Barta bounds for the even (0,0) level of charges 1 and 1 in a plane at R = 2

An electron in ℝ² has H = −½Δ − 1/r_A − 1/r_B in atomic units, with A and B fixed 2 apart. With ξ = (r_A+r_B)/2 and η = (r_B−r_A)/2, the even (0,0) state is f(ξ)g(η), where f has no node and g has no node. We enclose its energy E without any integral.

Bounds are rounded outwards (lower ones down, upper ones up). Gaps come from the printed bounds.

The atomic ψ = exp(−2r_A) has Hψ/ψ = −2 − 1/r_B, which has no floor. With both cusps, exp(−2r_A − 2r_B) has Hψ/ψ = −4 − 4cos θ, where AB subtends θ at the electron, so −8 ≤ E ≤ 0.

For E = −(1/2)p², 2r_Ar_B(H−E) acts on fg as the sum of
X = −(ξ²−1)∂² − ξ∂ + p²(ξ²−1) − 4ξ and Y = −(1−η²)∂² + η∂ + p²(1−η²).
X's lowest eigenvalue α and Y's lowest β grow with p and cancel at this level, so α + β ≥ 0 at some p proves E ≥ −(1/2)p². By Barta's inequality they lie within the ranges of Xf/f and Yg/g for positive trial functions.

From below, take p = 2.31, t = (ξ−1)/(ξ+1) in [0,1), and f = (ξ+1)^(0.37) e^(−2.31ξ). Then Xf/f has the term (4.62×0.87 − 4)ξ ≥ 0.0194, and the rest is −1.8944 + 0.0481t, which runs from −1.8944 at t = 0 to −1.8463 at 1. Adding the ξ term's 0.0194, α ≥ −1.875.
Put g = exp(∫v dη) with v = 3.07η − 1.78η³ + 0.6η⁵. Then Yg/g = 5.3361 − 5.3361η² − (1−η²)(3.07 + 4.0849η² − 7.9292η⁴ + 6.8524η⁶ − 2.136η⁸ + 0.36η¹⁰) + η(3.07η − 1.78η³ + 0.6η⁵)
= 2.2661 − 3.281η² + 10.2341η⁴ − 14.1816η⁶ + 8.9884η⁸ − 2.496η¹⁰ + 0.36η¹²,
whose turning and end values are 2.2661 at η = 0, 1.8855 at ±0.58, 1.9062 at ±0.77, 1.8790 at ±0.95 and 1.8900 at ±1. So β ≥ 1.879, α + β ≥ 0.004, and E ≥ −(1/2)(2.31)² ≥ −2.669. Here and below, coefficients are shown rounded, but each step and value uses the exact ones.

From above, take p = 2.28, and f = (ξ+1)^(0.377) e^(−2.28ξ)h(t). Then Xf/f has the term (4.56×0.877 − 4)ξ ≤ −0.00088, and the rest is −1.9076 + 0.0464t − [t(1−t)²h″ + (0.5 − 10.366t + 0.746t²)h′]/h. Put h = exp(∫v dt) with v = −0.005. That makes the rest
−1.9051 − 0.0055t + 0.0038t² − (3×10⁻⁵)t³,
whose turning and end values are −1.9051 at t = 0, −1.9071 at 0.73 and −1.9068 at 1. Adding the ξ term's −0.00088, α ≤ −1.906.
Put g = exp(∫v dη) with v = 3.298η − 2.229η³ + 0.832η⁵. Then Yg/g = 5.1984 − 5.1984η² − (1−η²)(3.298 + 4.1898η² − 10.5425η⁴ + 10.4563η⁶ − 3.7091η⁸ + 0.6922η¹⁰) + η(3.298η − 2.229η³ + 0.832η⁵)
= 1.9004 − 2.7922η² + 12.5033η⁴ − 20.1668η⁶ + 14.1654η⁸ − 4.4013η¹⁰ + 0.6922η¹²,
whose turning and end values are 1.9004 at η = 0, 1.6992 at ±0.42, 1.9000 at ±0.81, 1.8762 at ±0.94 and 1.9010 at ±1. So β ≤ 1.901, α + β ≤ −0.005, and E ≤ −(1/2)(2.28)² ≤ −2.599.

At p = 2.31, β's floor 1.879 becomes −1.18 without the coefficient 3.07, −0.23 without the coefficient −1.78 and 1.29 without the coefficient 0.6. Without (ξ+1)^(0.37), Xf/f would fall like −1.69ξ and give no bound.

Tuning p and the polynomials in the two exponents, of the listed degrees in t and η, gives these bounds on E. It starts from a fit to the finite-difference results below. The slack is how far the floors lie under α and β at the true p.
degrees | lower | upper | gap/(−E) | slack under α, β | time
0, 0 | −8.02 | −1.35 | 253% | 0.002, 2 | 3 ms
0, 2 | −2.94 | −2.14 | 30% | 0.002, 0.3 | 30 ms
1, 4 | −2.72 | −2.50 | 8.3% | 1×10⁻⁵, 0.07 | 60 ms
1, 6 | −2.658 | −2.604 | 2.0% | 1×10⁻⁵, 0.02 | 70 ms
2, 8 | −2.642 | −2.627 | 0.57% | <10⁻⁶, 0.007 | 80 ms
3, 12 | −2.63566 | −2.63483 | 0.031% | <10⁻⁶, 0.0004 | 70 ms
4, 16 | −2.635270 | −2.635223 | 0.0018% | <10⁻⁶, 2×10⁻⁵ | 0.1 s

Finite differences, uncertified, give E ≈ −2.63525 and α = −β ≈ −1.888. At degree 6, the best Yg/g touches its floor at ±0.57 (weight 0.26) and ±0.96 (weight 0.74), the weights being the Lagrange multipliers of the search for the highest floor. As a distribution these have ⟨η²⟩ = 0.77, against the true 0.75.